Bose–Hubbard model on the diamond lattice at fixed chemical potential: moment bootstrap

Each site of the infinite diamond lattice holds any number of bosons, n = b†b. A site has 4 neighbours.
H = −Σ_⟨ij⟩ (b_i†b_j + h.c.) + 10 Σ n_i(n_i − 1) − 14 Σ n_i.
Bound e, the lowest energy per site over all particle numbers.

Bounds and proved ranges are rounded outwards (lower ends down, upper ends up). Gaps come from the rounded bounds.

For a first lower bound, dropping (b_i − b_j)†(b_i − b_j) ≥ 0 from every bond leaves 10n(n − 1) − 18n on each site. For n = 0, 1, 2, … this convex function starts 0, −18, −16, 6, so e ≥ −18.

Trial states give the upper bounds −14.536 from a mean-field product with ⟨n⟩ = 1.20 and |⟨b⟩| = 0.77; −14.602 from a product of clusters of 4 sites.

The bootstrap works with the moments of a large periodic lattice's ground state, which stays a ground state when averaged over the space group, complex conjugation and the global phase. Let 1 be a neighbour of site 0, and average over the choices. Then
e = −14⟨n⟩ + 10⟨b†²b²⟩ − 4⟨b₀†b₁⟩.
Minimizing this under constraints that the ground state obeys gives a lower bound. For any operators O, the matrix ⟨O†O′⟩ is positive (positivity), and ⟨[H, O]⟩ = 0 (stationarity). As no O can lower the energy, the matrix G(O, O′) = ½⟨O†[H, O′] + O′†[H, O]⟩ is positive too (stability). For example,
G(b, b) = 14⟨n⟩ − 20⟨b†²b²⟩ + 4⟨b₀†b₁⟩
G(b†, b†) = −14 + 26⟨n⟩ + 20⟨b†²b²⟩ − 4⟨b₀†b₁⟩
G(n, n) = 4⟨b₀†b₁⟩
G(b², b²) = 8⟨b†²b²⟩ − 40⟨b†³b³⟩ + 8⟨b₀†²b₀b₁⟩
G(b†b², b†b²) = −6⟨b†²b²⟩ − 46⟨b†³b³⟩ − 20⟨b†⁴b⁴⟩ + 8⟨b₀†²b₀b₁⟩ + 4⟨b₀†³b₀²b₁⟩
G(b†², b†²) = −16 + 208⟨n⟩ + 232⟨b†²b²⟩ + 40⟨b†³b³⟩ − 16⟨b₀†b₁⟩ − 8⟨b₀†²b₀b₁⟩
G(b, b†b²) = −6⟨b†²b²⟩ − 20⟨b†³b³⟩ + 4⟨b₀†²b₀b₁⟩

The first rung is positivity for the operators 1, b₀², b₀³, and b, b† and n on site 0 and its 4 neighbours. Later rungs add stationarity and stability, which grow with the moments in use, and these groups of operators with their adjoints (not counting any that the first rung has):
hops (8 operators): b_i†b_j, n_j on bonds at site 0
far (24 operators): b within two steps
two-step (36 operators): b_i†b_k for two-step paths that contain site 0
cubics (42 operators): b_i, n_i b_i, n_i b_j, b_i†b_j² on the hops' bonds
pairs (17 operators): b_i², b_i b_j there
quartics (25 operators): b_i†²b_i², b_i†²b_i b_j, n_i n_j there
integers: ⟨O†(n₀ − m)(n₀ − m − 1)O′⟩ is positive, for m = 0…3 and O of degree 2 or less
Each dual certificate is checked in interval arithmetic. Its residual is controlled by a priori bounds ⟨b†ᵏbᵏ⟩ ≤ 1.9, 1.8, 0.84, 0.38, … for k = 1, 2, …, which follow from G(bᵏ, bᵏ) ≥ 0.

Each row keeps the earlier constraints. Where there was a choice, the first column shows the gap that each candidate would leave, and the best was taken. Gaps to −14.602 are relative to the size of the best trial state's hopping energy, which is 2.40.
gap if added | added | moments | largest matrix | e ≥ | gap | seconds (other candidates excluded)
– | first rung | 7 | 6 | −19.601 | 208% | 0.02
– | stationarity and stability | 11 | 6 | −19.601 | 208% | 0.03
hops 51%, far 208%, two-step 128%, cubics 71%, pairs 208%, quartics 112%, integers 142% | hops | 32 | 14 | −15.829 | 51% | 0.04
far 51%, two-step 41%, cubics 47%, pairs 50%, quartics 23%, integers 51% | quartics | 73 | 39 | −15.149 | 23% | 0.09
far 23%, two-step 19%, cubics 22%, pairs 23%, integers 22% | two-step | 129 | 75 | −15.050 | 19% | 0.3
far 18%, cubics 18%, pairs 19%, integers 18% | integers | 138 | 75 | −15.034 | 18% | 0.5
far 18%, cubics 17%, pairs 18% | cubics | 199 | 75 | −15.013 | 17% | 0.7
far 16%, pairs 17% | far | 251 | 75 | −14.987 | 16% | 1
– | pairs | 251 | 75 | −14.985 | 16% | 1
The last rung has 28 stationarity equations. Its gap is 43% without stability, 28%* without quartics, 22% without hops, 18% without two-step, 18% without cubics, 17% without far, 17% without integers and still 16% without stationarity or without pairs. An asterisk means that the solver stalled short of the optimum, and the entry is the best that was certified with those constraints or some of them.

Some optimal moments of the first and last rungs follow. They are uncertified, and quantities at an optimum use their unrounded values. Extremizing a moment on the last rung, with the energy held below the best trial state's, proves a range for it. A dash marks a first-rung moment that isn't in e.
moment | first rung | last rung | proved range
⟨n⟩ | 1.40 | 1.22 | 1.03 to 1.35
⟨b†²b²⟩ | 0.56 | 0.48 | 0.10 to 0.75
⟨b₀†b₁⟩ | 1.40 | 0.70 | 0.30 to 0.90
⟨n₀n₁⟩ | – | 1.43 | 1.04 to 1.74
⟨b†³b³⟩ | – | 0.021 | 0.0004 to 0.052
At the last optimum, G(b, b†b²)² ≤ G(b, b) G(b†b², b†b²) reads 0.919² ≤ 10.1 × 1.12. The density is strictly between 1 and 2, which excludes a Mott insulator of integer filling. In all, −14.985 ≤ e ≤ −14.602. Fitted to the last rung's moments, the operator A ≈ b₀ + 3.21n₀b₀ − 0.67 Σ_j b_j + 0.21n₀ Σ_j b_j − 0.56 Σ_j n_j b_j has ⟨A†A⟩ = 0.036 before rounding, against 1.2 for its first term alone, so its square is a nearly tight constraint.

With stationarity, stability, hops, quartics and two-step added, at other chemical potentials:
coefficient of Σ n | e ≥ | trial state's e | ⟨n⟩
−4 | −4.82 | −4.37 | 0.70 to 1.03
−9 | −9.64 | −9.37 | 0.90 to 1.12
−19 | −22.06 | −21.42 | 1.27 to 1.79
−24 | −30.74 | −29.85 | 1.55 to 2.03